Hydrogen in a spherical cavity: hypervirial bounds

In atomic units, H = −½∇² − 1/r acts in the 3D continuum region r < 8, with ψ = 0 at r = 8. Use moments of the density to locate E, the lowest level with ℓ = 2, and its force on the wall at r = R = 8, meaning −∂E/∂R at fixed potential. Levels are counted within that sector.

Bounds, including intermediate ones, are rounded outwards (lower ones down, upper ones up), and the e at which the search starts is rounded down. Gaps come from the printed numbers.

With r = 8x and e = 128E, u = r × (radial function) obeys −u″ + Qu = eu, where Q = 6/x² − 16/x. Let ∫u² dx = 1 and w = u′(1)². For g(0) = 0, the commutator with g∂ + ∂g gives ⟨Dg⟩ = g(1)w, where Dg = ½g‴ + 2(e − Q)g′ − Q′g. So
  g = x: w = 2e + 16⟨1/x⟩
  g = x²: w = 4e⟨x⟩ − 12⟨1/x⟩ + 48
  g = x³: w = 6e⟨x²⟩ − 21 + 80⟨x⟩
  g = x⁴: w = 8e⟨x³⟩ − 24⟨x⟩ + 112⟨x²⟩
  g = x⁵: w = 10e⟨x⁴⟩ − 18⟨x²⟩ + 144⟨x³⟩
  g = x⁶: w = 12e⟨x⁵⟩ + 176⟨x⁴⟩
  g = x⁷: w = 14e⟨x⁶⟩ + 33⟨x⁴⟩ + 208⟨x⁵⟩
  g = x⁸: w = 16e⟨x⁷⟩ + 84⟨x⁵⟩ + 240⟨x⁶⟩
If Dg > 0 inside and g(1) ≤ 0, the two sides have opposite signs, so no level has that e. Dg is linear in e, so checking two energies excludes all between. The windows below are placed knowing the levels, from local-energy bounds.

Removing the wall at r = 8 lowers every level, to the Coulomb level n = 2 + 1 = 3, so E ≥ −1²/(2·3²) ≥ −0.05556. The search therefore starts at e = −8.

g = 3x − 8x² + 5x³ has g(1) = 0 and
  x·Dg = e(6x − 32x² + 30x³) + 144 − 489x + 400x².
At e = −8 that is 144 − 537x + 656x² − 240x³, which stays above 6 on 0 < x < 1, coming closest near x = 0.62.
At e = −4 that is 144 − 513x + 528x² − 120x³, which stays above 0.29 on 0 < x < 1, coming closest near x = 0.61.
This excludes −8 ≤ e ≤ −4.

g = x − 3x² + 27x³ − 75x⁴ + 73x⁵ − 23x⁶ has g(1) = 0 and
  x·Dg = e(2x − 12x² + 162x³ − 600x⁴ + 730x⁵ − 276x⁶) + 52 − 711x + 3960x² − 9714x³ + 10512x⁴ − 4048x⁵.
At e = −4 that is 52 − 719x + 4008x² − 10362x³ + 12912x⁴ − 6968x⁵ + 1104x⁶, which stays above 4.1 on 0 < x < 1, coming closest near x = 0.20.
At e = 0 that is 52 − 711x + 3960x² − 9714x³ + 10512x⁴ − 4048x⁵, which stays above 0.3 on 0 < x < 1, coming closest near x = 0.59.
This excludes −4 ≤ e ≤ 0.

g = x − 13x² + 161x³ − 981x⁴ + 2663x⁵ − 3514x⁶ + 2229x⁷ − 546x⁸ has g(1) = 0 and
  x·Dg = e(2x − 52x² + 966x³ − 7848x⁴ + 26630x⁵ − 42168x⁶ + 31206x⁷ − 8736x⁸) + 172 − 4005x + 36424x² − 157806x³ + 383472x⁴ − 544907x⁵ + 417768x⁶ − 131040x⁷.
At e = 17 that is 172 − 3971x + 35540x² − 141384x³ + 250056x⁴ − 92197x⁵ − 299088x⁶ + 399462x⁷ − 148512x⁸, which stays above 0.9 on 0 < x < 1, coming closest near x = 0.73.
At e = 25 that is 172 − 3955x + 35124x² − 133656x³ + 187272x⁴ + 120843x⁵ − 636432x⁶ + 649110x⁷ − 218400x⁸, which stays above 0.74 on 0 < x < 1, coming closest near x = 0.39.
This excludes 17 ≤ e ≤ 25.

Local-energy bounds show that the lowest level is the only one between e = 0 and 17, with the next Δ ≈ 43.3 higher. For each degree of g, linear programs extend chains of excluded windows inwards from those two values until the steps become small, each aimed part of the way to the known level and checked exactly. On what is left, any g with g(1) = 1 puts w between the extremes of Dg.
degree | new windows | e ≥ | e ≤ | gap/Δ | w ≥ | w ≤ | seconds
4 | 0 | 0 | 17 | 0.39 | 27 | 65 | 0.06
6 | 3 | 1 | 17 | 0.37 | 30 | 65 | 0.1
8 | 13 | 5.1 | 7.5 | 0.055 | 39.0 | 44.0 | 0.4
10 | 15 | 5.68 | 5.97 | 0.0067 | 40.11 | 40.72 | 0.5
12 | 16 | 5.8943 | 5.8972 | 6.7e-5 | 40.5691 | 40.5754 | 0.6
The best of these give 0.046049 ≤ E ≤ 0.046072, and the force w/(2R³) = w/1024 lies between 0.0396182 and 0.0396245.

The eigenfunction has e ≈ 5.90, ⟨1/x⟩ ≈ 1.799, ⟨x⟩ ≈ 0.6003 and ⟨x²⟩ ≈ 0.3829 (uncertified), so the first relation reads w ≈ 11.80 + 28.78 ≈ 40.6.